Anticommuting sets for the transverse-field Ising model on an infinite diamond chain

Each site has a spin ½ with Pauli matrices X, Y, Z, and a string is a product of these. H is the sum of h over all shifts of the site numbers by multiples of 3. Enclose the ground-state energy per cell, e₀, for
  (a) h = 4Z₁Z₂ + Z₁Z₃ + Z₂Z₃ + Z₂Z₄ + 4Z₃Z₄ − 5X₁ − 5X₂ − 5X₃
  (b) h = −Z₁Z₂ − Z₁Z₃ − 2Z₂Z₃ − 4Z₂Z₄ − 4Z₃Z₄ − X₁ − X₂ − X₃
  (c) h = −Z₁Z₂ − Z₁Z₃ − Z₂Z₃ − Z₂Z₄ − Z₃Z₄ − 2X₁ − 2X₂ − 2X₃

Bounds are rounded outwards (lower ones down, upper ones up). Percentages come from the rounded numbers as printed.

(a) Giving each term its own lowest eigenvalue, e₀ ≥ −26. After averaging the state over shifts, a string and its shifts have the same mean. These terms anticommute:
  Z₁Z₂ with X₁, X₂
  Z₁Z₃ with X₁, X₃
  Z₂Z₃ with X₂, X₃
  Z₂Z₄ with X₂, X₄
  Z₃Z₄ with X₃, X₄
A sum Σ aP of mutually anticommuting strings squares to Σ a², so it is at least −√(Σ a²). Splitting the terms into such groups,
  −5X₁ + 4Z₁Z₂ ≥ −√(25 + 16) = −√41
  −5X₂ + Z₂Z₃ ≥ −√(25 + 1) = −√26
  −5X₃ + 4Z₃Z₄ ≥ −√(25 + 16) = −√41
  Z₁Z₃ + Z₂Z₄ ≥ −2 (term by term)
and e₀ ≥ −2 − √26 − 2√41 ≥ −19.9053.

Putting a = ⟨P⟩ gives Σ⟨P⟩² ≤ 1 on any such set. These inequalities can be added with weights, even where the sets overlap. The weighted sets
  4 × {Z₁Z₂, X₁}
  3 × {Z₁Z₂, X₂}
  2 × {Z₁Z₃, X₁}
  2 × {Z₂Z₃, X₂}
  2 × {Z₂Z₄, X₂}
  7 × {Z₃Z₄, X₃}
  1 × {Z₃Z₄, X₄}
add up to 7⟨Z₁Z₂⟩² + 2⟨Z₁Z₃⟩² + 2⟨Z₂Z₃⟩² + 2⟨Z₂Z₄⟩² + 8⟨Z₃Z₄⟩² + 7⟨X₁⟩² + 7⟨X₂⟩² + 7⟨X₃⟩² ≤ 21. By Cauchy–Schwarz, with each squared coupling divided by its coefficient in that sum,
  ⟨h⟩² ≤ 21·(16/7 + 1/2 + 1/2 + 1/2 + 16/8 + 25/7 + 25/7 + 25/7) = 693/2,
so e₀ ≥ −3√154/2 ≥ −18.6146.

For an upper bound, take the state (unnormalized, with Z = 1 on ↑), repeated every three sites:
  3|↑↑↑⟩ + 4|↑↑↓⟩ + 6|↑↓↑⟩ + 4|↑↓↓⟩ + 4|↓↑↑⟩ + 6|↓↑↓⟩ + 4|↓↓↑⟩ + 3|↓↓↓⟩ on sites 3, 4 and 5, with ⟨X₃⟩ = ⟨X₅⟩ = 72/77, ⟨Z₃⟩ = ⟨Z₄⟩ = ⟨Z₅⟩ = 0, ⟨X₄⟩ = 68/77, ⟨Z₃Z₄⟩ = ⟨Z₄Z₅⟩ = −27/77
A term's mean is the product of its parts' means in the blocks. This gives ⟨h⟩ = 4·(−27/77) + 4·(−27/77) − 5·(68/77) − 5·(72/77) − 5·(72/77) = −116/7 ≤ −16.5714.

Hence −18.6146 ≤ e₀ ≤ −16.5714, a gap of 12% of the trial energy's depth below the spectrum's mean (at 0). A ring of 12 sites gives −16.684 (uncertified).

(b) Term by term, e₀ ≥ −15. Grouping the terms,
  −X₂ − 2Z₂Z₃ ≥ −√(1 + 4) = −√5
  −X₃ − 4Z₃Z₄ ≥ −√(1 + 16) = −√17
  −X₄ − 4Z₂Z₄ ≥ −√(1 + 16) = −√17
  −Z₁Z₂ − Z₁Z₃ ≥ −2 (term by term)
and e₀ ≥ −2 − √5 − 2√17 ≥ −12.4823.

The weighted sets
  1 × {Z₁Z₂, X₁}
  1 × {Z₁Z₃, X₁}
  2 × {Z₂Z₃, X₂}
  2 × {Z₂Z₄, X₂}
  2 × {Z₂Z₄, X₄}
  4 × {Z₃Z₄, X₃}
add up to ⟨Z₁Z₂⟩² + ⟨Z₁Z₃⟩² + 2⟨Z₂Z₃⟩² + 4⟨Z₂Z₄⟩² + 4⟨Z₃Z₄⟩² + 4⟨X₁⟩² + 4⟨X₂⟩² + 4⟨X₃⟩² ≤ 12. By Cauchy–Schwarz,
  ⟨h⟩² ≤ 12·(1 + 1 + 4/2 + 16/4 + 16/4 + 1/4 + 1/4 + 1/4) = 153,
so e₀ ≥ −3√17 ≥ −12.3694.

For an upper bound, start from the uniform mixture with X₂ = Z₁Z₃ = Z₃Z₄ = 1, repeated every three sites. With c = cos θ and s = sin θ, U = exp(iθG/2) has U†PU = cP + i·sPG if P anticommutes with G. Apply U, with all its repeats, in turn for
  G = Z₁Y₂, c₁ = 3/5, s₁ = 4/5
  G = Y₂Z₄, c₂ = 15/17, s₂ = 8/17
Only products of the fixed strings have nonzero means in the starting state, so ⟨Z₁Z₂⟩ = ⟨Z₂Z₃⟩ = ⟨Z₂Z₄⟩ = s₁c₂ + c₁s₂ = 84/85, ⟨Z₁Z₃⟩ = ⟨Z₃Z₄⟩ = 1, ⟨X₁⟩ = ⟨X₃⟩ = 0, ⟨X₂⟩ = c₁c₂ − s₁s₂ = 13/85. This gives ⟨h⟩ = −84/85 − 1 − 2·(84/85) − 4·(84/85) − 4 − 13/85 = −1026/85 ≤ −12.0705.

Hence −12.3694 ≤ e₀ ≤ −12.0705, a gap of 2.5% of the trial energy's depth below the spectrum's mean (at 0). A ring of 12 sites gives −12.193.

(c) Term by term, e₀ ≥ −11. Grouping the terms,
  −2X₁ − Z₁Z₂ ≥ −√(4 + 1) = −√5
  −2X₂ − Z₂Z₃ ≥ −√(4 + 1) = −√5
  −2X₃ − Z₁Z₃ ≥ −√(4 + 1) = −√5
  −Z₂Z₄ − Z₃Z₄ ≥ −2 (term by term)
and e₀ ≥ −2 − 3√5 ≥ −8.7083.

The weighted sets
  3 × {Z₁Z₂, X₁}
  2 × {Z₁Z₃, X₁}
  1 × {Z₁Z₃, X₃}
  2 × {Z₂Z₃, X₂}
  1 × {Z₂Z₃, X₃}
  3 × {Z₂Z₄, X₂}
  3 × {Z₃Z₄, X₃}
add up to 3⟨Z₁Z₂⟩² + 3⟨Z₁Z₃⟩² + 3⟨Z₂Z₃⟩² + 3⟨Z₂Z₄⟩² + 3⟨Z₃Z₄⟩² + 5⟨X₁⟩² + 5⟨X₂⟩² + 5⟨X₃⟩² ≤ 15. By Cauchy–Schwarz,
  ⟨h⟩² ≤ 15·(1/3 + 1/3 + 1/3 + 1/3 + 1/3 + 4/5 + 4/5 + 4/5) = 61,
so e₀ ≥ −√61 ≥ −7.8103.

For an upper bound, take these blocks side by side, repeated every three sites:
  |↑⟩ + 3|↓⟩ on site 1, with ⟨X₁⟩ = 3/5, ⟨Z₁⟩ = −4/5
  |↑↑⟩ + 2|↑↓⟩ + 2|↓↑⟩ + 6|↓↓⟩ on sites 2 and 3, with ⟨X₂⟩ = ⟨X₃⟩ = 28/45, ⟨Z₂⟩ = ⟨Z₃⟩ = −7/9, ⟨Z₂Z₃⟩ = 29/45
This gives ⟨h⟩ = −(−4/5)·(−7/9) − (−4/5)·(−7/9) − 29/45 − (−7/9)·(−4/5) − (−7/9)·(−4/5) − 2·(3/5) − 2·(28/45) − 2·(28/45) = −307/45 ≤ −6.8222.

Hence −7.8103 ≤ e₀ ≤ −6.8222, a gap of 14% of the trial energy's depth below the spectrum's mean (at 0). A ring of 12 sites gives −6.967.